The second electron miniband of an InGaAs-based superlattice with eight layers in 32 nm

At zero in-plane momentum, an electron's envelope u(z) has H = −(d/dz) p (d/dz) + V, with p = (38.1/m) meV nm² for a relative mass m. These model layers repeat without end:

layer | material | d (nm) | V (meV) | m
1 | In0.52Al0.48As | 1.5 | 520 | 0.075
2 | In0.53Ga0.47As | 8 | 0 | 0.043
3 | In0.52Al0.48As | 2.5 | 520 | 0.075
4 | In0.53Ga0.47As | 6 | 0 | 0.043
5 | In0.52Al0.48As | 1 | 520 | 0.075
6 | In0.53Ga0.47As | 5 | 0 | 0.043
7 | In0.52Al0.48As | 3 | 520 | 0.075
8 | In0.53Ga0.47As | 5 | 0 | 0.043

Enclose miniband 2 for all Bloch vectors, in meV.

All bounds are rounded outwards (lower ones down, upper ones up). Widths, gaps and percentages come from the printed bounds.

A free (Neumann) cut lets u jump, so it can only lower the levels. A hard (Dirichlet) one forces u = 0, and can only raise them. Neither leaves any dependence on the Bloch vector. Cutting all eight interfaces leaves boxes with levels V + p(jπ/d)², from j = 0 if free and j = 1 if hard. Here p ≈ 508, 886, 508, 886, 508, 886, 508, 886 and pπ²/d² ≈ 2228, 137, 802, 243, 5014, 350, 557, 350. Rounded outwards, the free levels start 0, 0, 0 and the hard ones 137, 243, 350.

Cutting through the middles of layers 1, 3, 5 and 7 leaves four wells.

between layers | lowest free levels ≥ | lowest hard levels ≤
1 and 3 | 55.47, 232.83 | 78.83, 321.32
3 and 5 | 71.06, 330.34 | 129.33, 531.49
5 and 7 | 89.66 | 163.86
7 and 1 | 100.07 | 151.64

Sorted, these put miniband 2 in [71.06, 129.33] and miniband 3 above 89.66, which doesn't separate them.

Each level is certified by a count. A layer's solution with end values u and w gives ⟨H − E⟩ = a(u² + w²) − 2buw, where q = √(|E − V|/p), a = pq cot qd and b = pq/sin qd (hyperbolic if E < V). Adding these forms gives an exact Schur complement, a cyclic matrix in which neighbouring interfaces couple by −b (the last by +b if u is antiperiodic). So the levels below E number Σ ⌊qd/π⌋, over layers with E > V, plus that matrix's negative pivots (Wittrick–Williams).

By Floquet theory the bottom of miniband 2 is the second antiperiodic level. At E = 82.09, with p and q unrounded in the later columns:

layer | E − V | q | qd | a | b
1 | −437.91 | 0.9285 | 1.393 | 533.691 | 249.736
2 | 82.09 | 0.3044 | 2.435 | −315.971 | 415.419
3 | −437.91 | 0.9285 | 2.321 | 480.833 | 93.498
4 | 82.09 | 0.3044 | 1.826 | −70.443 | 278.743
5 | −437.91 | 0.9285 | 0.928 | 646.215 | 441.742
6 | 82.09 | 0.3044 | 1.522 | 13.197 | 270.018
7 | −437.91 | 0.9285 | 2.785 | 475.260 | 58.431
8 | 82.09 | 0.3044 | 1.522 | 13.197 | 270.018

From the interface before layer 1, the diagonal is 546.888, 217.720, 164.862, 410.390, 575.772, 659.412, 488.457, 488.457 and the corner entry 270.018. These rounded entries have pivots 547, 104, −1500, 416, 389, 158, 26.7, 1.4, of the same signs as the exact ones, so the count is 0 + 1 = 1 and the bottom is above 82.09.

The top of miniband 2 is the second periodic level. At E = 82.56:

layer | E − V | q | qd | a | b
1 | −437.44 | 0.9280 | 1.392 | 533.5038 | 249.8135
2 | 82.56 | 0.3053 | 2.442 | −321.3778 | 420.0425
3 | −437.44 | 0.9280 | 2.320 | 480.5978 | 93.5667
4 | 82.56 | 0.3053 | 1.832 | −72.1548 | 279.9256
5 | −437.44 | 0.9280 | 0.928 | 646.0747 | 441.8066
6 | 82.56 | 0.3053 | 1.526 | 12.0554 | 270.7348
7 | −437.44 | 0.9280 | 2.784 | 475.0161 | 58.4877
8 | 82.56 | 0.3053 | 1.526 | 12.0554 | 270.7348

From the interface before layer 1, the diagonal is 545.5592, 212.1260, 159.2200, 408.4430, 573.9199, 658.1301, 487.0715, 487.0715 and the corner entry −270.7348. These rounded entries have pivots 546, 97.7, −1646, 414, 385, 151, 0.14, −1546, of the same signs as the exact ones, so the count is 0 + 2 = 2 and the top is below 82.56.

Bisecting on the same count gives the levels for each choice of cut:

cut at | bottom ≥ | top ≤ | excess over the last row's width | time
every interface | 0 | 243 | 5.3×10⁴% | –
every barrier | 71.06 | 129.33 | 1.3×10⁴% | 0.4 s
middle of layer 1 only | 82.08 | 83.34 | 174% | 0.1 s on average
middle of layer 2 only | 65.5 | 118.5 | 1.1×10⁴% | –
middle of layer 3 only | 78.51 | 84.99 | 1309% | –
middle of layer 4 only | 73.2 | 115.5 | 9096% | –
middle of layer 5 only | 76.2 | 120.0 | 9422% | –
middle of layer 6 only | 74.0 | 96.6 | 4813% | –
middle of layer 7 only | 81.35 | 83.36 | 337% | –
middle of layer 8 only | 82.091 | 82.563 | 2.6% | –
no cut | 82.091 | 82.551 | – | 0.1 s

The free cut in layer 5 loses about 5.9 at the bottom. Adding γu² just after it and subtracting γu² just before it changes nothing in the uncut crystal, but makes the bound 79.389 at γ = −36, 82.091 at γ = −73 and 67.378 at γ = −150 meV nm. These γ are chosen from the uncut crystal's edge state, as about half, once and twice its p(du/dz)/u ≈ −72.9 there.

With no cut, the bottom is also at most 82.092 and the top at least 82.550, so the width lies in [0.458, 0.460]. Miniband 1 ends in [63.875, 63.876], so the gap below lies in [18.215, 18.217]. Miniband 3 starts in [122.693, 122.694], so the gap above lies in [40.142, 40.144].